Three polarized electrons on a sphere around a monopole

Three polarized electrons move on a continuous sphere of radius R = 3 bohr, pierced evenly by nine flux quanta (all Landau levels, no Zeeman term). In units of R and ħ²/mR², and with kinetic momenta π, H = Σ½πᵢ² + ΣV over three pairs, with V = 3/r along the chord r. E is the lowest level with L = 15/2.

Bounds are rounded outwards (lower ones down, upper ones up). Gaps come from the printed numbers.

Shells l = 9/2, 11/2, 13/2, 15/2, … have energies 2.25, 7.75, 14.25, 21.75, … This symmetry first occurs in the configuration (9/2)³, and has 1, 4, 4, 4, 2, 10, 5, … multiplets at kinetic energies 6.75, 12.25, 17.75, 18.75, 23.25, 24.25, 26.25, … So r ≤ 2 gives E ≥ 6.75 + 3 × 1.5 = 11.25.

In Legendre polynomials 1/r = ΣPₖ and r = 4/3 − (4/5)P₁ − (4/21)P₂ − (4/45)P₃ − (4/77)P₄ − … By exchange symmetry and angular momentum J, that state and the first of some other symmetries have these numbers of pairs.
pair | J | ⟨1/r⟩ = ⟨P₀⟩ + ⟨P₁⟩ + … | ⟨r⟩ | L = 15/2 | L = 13/2 | L = 11/2 | L = 7/2
(9/2)², antisymmetric | 2 | 1 − 87/121 + 43/121 − 161/1573 + 3/1573 + … = 1932/3553 | 1.84954 | 0 | 10/11 | 17/33 | 52/33
(9/2)², antisymmetric | 4 | 1 − 59/121 + 1/121 + 2429/20449 − 1051/20449 + … ≈ 0.592322 | 1.71384 | 57/143 | 27/143 | 170/143 | 60/143
(9/2)², antisymmetric | 6 | 1 − 15/121 − 32/121 + 1120/20449 + 984/20449 + … ≈ 0.704361 | 1.47580 | 21/11 | 17/22 | 56/165 | 1/165
(9/2)², antisymmetric | 8 | 1 + 45/121 − 12/121 − 2940/20449 − 1116/20449 + … ≈ 1.06345 | 1.07068 | 9/13 | 323/286 | 684/715 | 714/715
For L = 15/2, first order is 6.75 + 3 × (0.23610 + 1.34469 + 0.73623), so E ≤ 13.702. Bazley's V ≥ Π(ΠV⁻¹Π)⁻¹Π, with Π projecting on this configuration, puts 1/⟨r⟩ for ⟨1/r⟩, giving 6.75 + 3 × (0.23258 + 1.29360 + 0.64661) ≈ 13.268, but the untouched levels start at 12.25, so only that much is proved.

Projecting V + c on all products under a kinetic cut leaves the others above cut − 3c. For example 1/(V + 16) ≈ 0.0535 − 0.00644P₁ − 0.00499P₂ − 0.00402P₃ − … Against Rayleigh–Ritz there, relative to the Coulomb shift 6.75:
cut | multiplets | c | lower | upper | gap | time
17.75 | 5 | 1.4 | 13.448 | 13.520 | 1.1% | 20 ms
24.25 | 15 | 3.5 | 13.485 | 13.507 | 0.33% | 40 ms
34.75 | 50 | 7 | 13.4944 | 13.5001 | 0.084% | 0.14 s
45.75 | 104 | 10.7 | 13.4961 | 13.4994 | 0.049% | 0.28 s
61.75 | 219 | 16 | 13.4972 | 13.4988 | 0.024% | 2.7 s
At the last cut c = 0 would give 13.4947. Altogether 13.4972 ≤ E ≤ 13.4988. In the trial state's main configurations, the projected (and trial) state has weight 0.971 (0.971) in (9/2)³ and 0.027 (0.028) in (9/2)²(11/2), and its pairs average P₁ ≈ −0.114 (−0.114), P₂ ≈ −0.203 (−0.204) and P₃ ≈ 0.034 (0.034).

The same method encloses those other symmetries' lowest levels.
symmetry | first in | first order | lowest level | against E
L = 13/2 | (9/2)³ | 6.75 + 3 × (0.49433 + 0.11184 + 0.54428 + 1.20103) ≈ 13.804 | [13.5918, 13.5970] | 0.0930 to 0.0998 above
L = 11/2 | (9/2)³ | 6.75 + 3 × (0.28012 + 0.70416 + 0.23906 + 1.01734) ≈ 13.472 | [13.2779, 13.2825] | 0.2147 to 0.2209 below
L = 7/2 | (9/2)³ | 6.75 + 3 × (0.85684 + 0.24853 + 0.00427 + 1.06196) ≈ 13.265 | [13.0790, 13.0840] | 0.4132 to 0.4198 below